Is there a gap in a weighted Fredkin chain?

Each site of an infinite chain has the states |u⟩, |d⟩, and H = Σhᵢ, where hᵢ acts on 3 consecutive sites as P₁ + 2P₂, with orthogonal projectors on
P₁: |udu⟩ − 3|uud⟩
P₂: 2|dud⟩ − |udd⟩
Bound Δ, the infimum of the positive spectrum over all finite defects and domain walls between zero-energy states.

All bounds are rounded outwards (lower ones down, upper ones up). The percentage width comes from the printed bounds, as does the percentage after “at least”, which is rounded down.

The moves conserve the count N(d). Up to period 3, the repeating patterns on which no term acts are u and d.

Upper bounds. H maps a finite defect in such patterns only to other shapes and positions of it, and any positive level among these is at least Δ (z is the Bloch phase per step, tried at ±1). A search of hundreds of defects for low levels gave this example:
- …uuu d uuu… only hops, in steps of 1. On it 10H = 10 − 3z − 3z⁻¹. At z = 1 this is 2/5.

On 4 sites, h₁+h₂ splits the strings on which it acts into connected classes:
uuud uudu uduu: [[9,−3,0], [−3,10,−3], [0,−3,1]]/10, eigenvalues 0, 7/10, 13/10
uudd udud: [[13,−11], [−11,17]]/10, characteristic polynomial x² − 3x + 1, eigenvalues (3 − √5)/2, (3 + √5)/2
uddu duud dudu: [[4,0,−8], [0,9,−3], [−8,−3,17]]/10, characteristic polynomial x(25x² − 75x + 46), eigenvalues 0, (15 − √41)/10, (15 + √41)/10
uddd dudd ddud: [[2,−4,0], [−4,10,−4], [0,−4,8]]/5, eigenvalues 0, 6/5, 14/5

On 5 sites, h₁+h₂+h₃ has these classes:
uuuud uuudu uuduu uduuu: [[9,−3,0,0], [−3,10,−3,0], [0,−3,10,−3], [0,0,−3,1]]/10, characteristic polynomial x(x − 1)(50x² − 100x + 41), eigenvalues 0, (10 − 3√2)/10, 1, (10 + 3√2)/10
uuudd uudud uuddu uduud ududu: [[13,−11,0,0,0], [−11,26,0,−3,0], [0,0,13,0,−11], [0,−3,0,10,−3], [0,0,−11,−3,18]]/10, eigenvalues 0.356, 0.627, 1.05, 2.71, …
uuddd ududd uddud duudd dudud: [[13,−11,0,0,0], [−11,21,−8,0,0], [0,−8,20,0,−8], [0,0,0,13,−11], [0,0,−8,−11,33]]/10, characteristic polynomial 625x⁵ − 6250x⁴ + 21850x³ − 31975x² + 18756x − 3460, eigenvalues 0.340, 0.755, 1.69, 3.11, …
udduu duuud duudu duduu: [[4,0,0,−8], [0,9,−3,0], [0,−3,10,−3], [−8,0,−3,17]]/10, characteristic polynomial x(100x³ − 400x² + 475x − 166), eigenvalues 0, 0.636, 1.21, 2.15
udddu duddu dduud ddudu: [[4,−8,0,0], [−8,20,0,−8], [0,0,9,−3], [0,−8,−3,17]]/10, characteristic polynomial x(25x³ − 125x² + 180x − 76), eigenvalues 0, 0.773, 1.38, 2.84
udddd duddd ddudd dddud: [[2,−4,0,0], [−4,10,−4,0], [0,−4,10,−4], [0,0,−4,8]]/5, characteristic polynomial x(x − 2)(25x² − 100x + 68), eigenvalues 0, (10 − 4√2)/5, 2, (10 + 4√2)/5

A short certificate, checked exactly, is M = 0.25{h₁,h₂} + 0.75{h₂,h₃} + {h₁,h₃} + ΣᵢΣ_P aᵢ(P) g(P) Pᵢ ≥ 0, where h = Σg(P) P:
projector | g | a₁, a₂, a₃ | g − Σa
P₁ | 1 | 0.2, 0.4, 0.2 | 0.2
P₂ | 2 | 0.3, 0.6, 0.9 | 0.2
The anticommutators have total weight 1 at each distance up to 2, as in H², and farther terms commute and have products ≥ 0. So the translates of M add up to at most H² − 0.2H, and Δ ≥ 0.2.

Lower bounds. Let εₘ be the least nonzero level of m consecutive terms with open ends. Terms more than 2 apart commute, so their products are ≥ 0, and ‖h‖ ≤ 2. Squaring the block and adding its translates, as Knabe did, then gives Δ ≥ (mεₘ − 2² × 2)/(m − 2), which no length below makes positive. More flexibly, a semidefinite program makes Σᵢⱼhᵢhⱼ/(m − |i − j|) − γΣhᵢ/m + Y⊗1 − 1⊗Y ≥ 0 on the block, where Y acts on the excited states of m − 1 terms, within each class of strings that they connect. Over all translates Y cancels and only distant products are missing, so H² ≥ γH and Δ ≥ γ.
m | largest matrix | εₘ ≥ | in the class of | unknowns in Y | γ | seconds
3 | 5 | 0.3403 | uuddd | 12 | 0.260 | 0.03
4 | 9 | 0.3229 | uudddd | 54 | 0.399999 | 0.04
5 | 14 | 0.3153 | uuddddd | – | not run | 0.01
6 | 28 | 0.3117 | uudddddd | – | not run | 0.02
7 | 48 | 0.3100 | uuddddddd | – | not run | 0.03
8 | 90 | 0.3092 | uudddddddd | – | not run | 0.06
9 | 165 | 0.3088 | uuddddddddd | – | not run | 0.1

What mattered at m = 4. Each version of that inequality is limited by a worst block state (uncertified), whose products at distance 0, 1, … add up to about the best γ, in units of its energy. With Y = 0 it has 54, 37, 7, 2% of its energy on successive terms, whereas Y forces equal shares.
version | % of its energy in the leading parts of h | products by distance | γ
Y = 0 | P₁: 55, P₂: 45 | 1.448, −1.514, 0.058, 0.0001 | none
no products beyond distance 2 | P₁: 55, P₂: 45 | 1.453, −0.635, −0.525 | 0.292
full | P₁: 70, P₂: 30 | 1.296, −0.896, ≈0, ≈0 | 0.399999

So 0.399999 ≤ Δ ≤ 2/5, a width of under 0.001% of the upper bound. The level ε₉ ≤ 0.3089, with 47, 34, 11, 5, 2, 1, <1, <1, ≈0% of its energy on successive terms, lies at least 22% below Δ: the ends put it inside the bulk gap.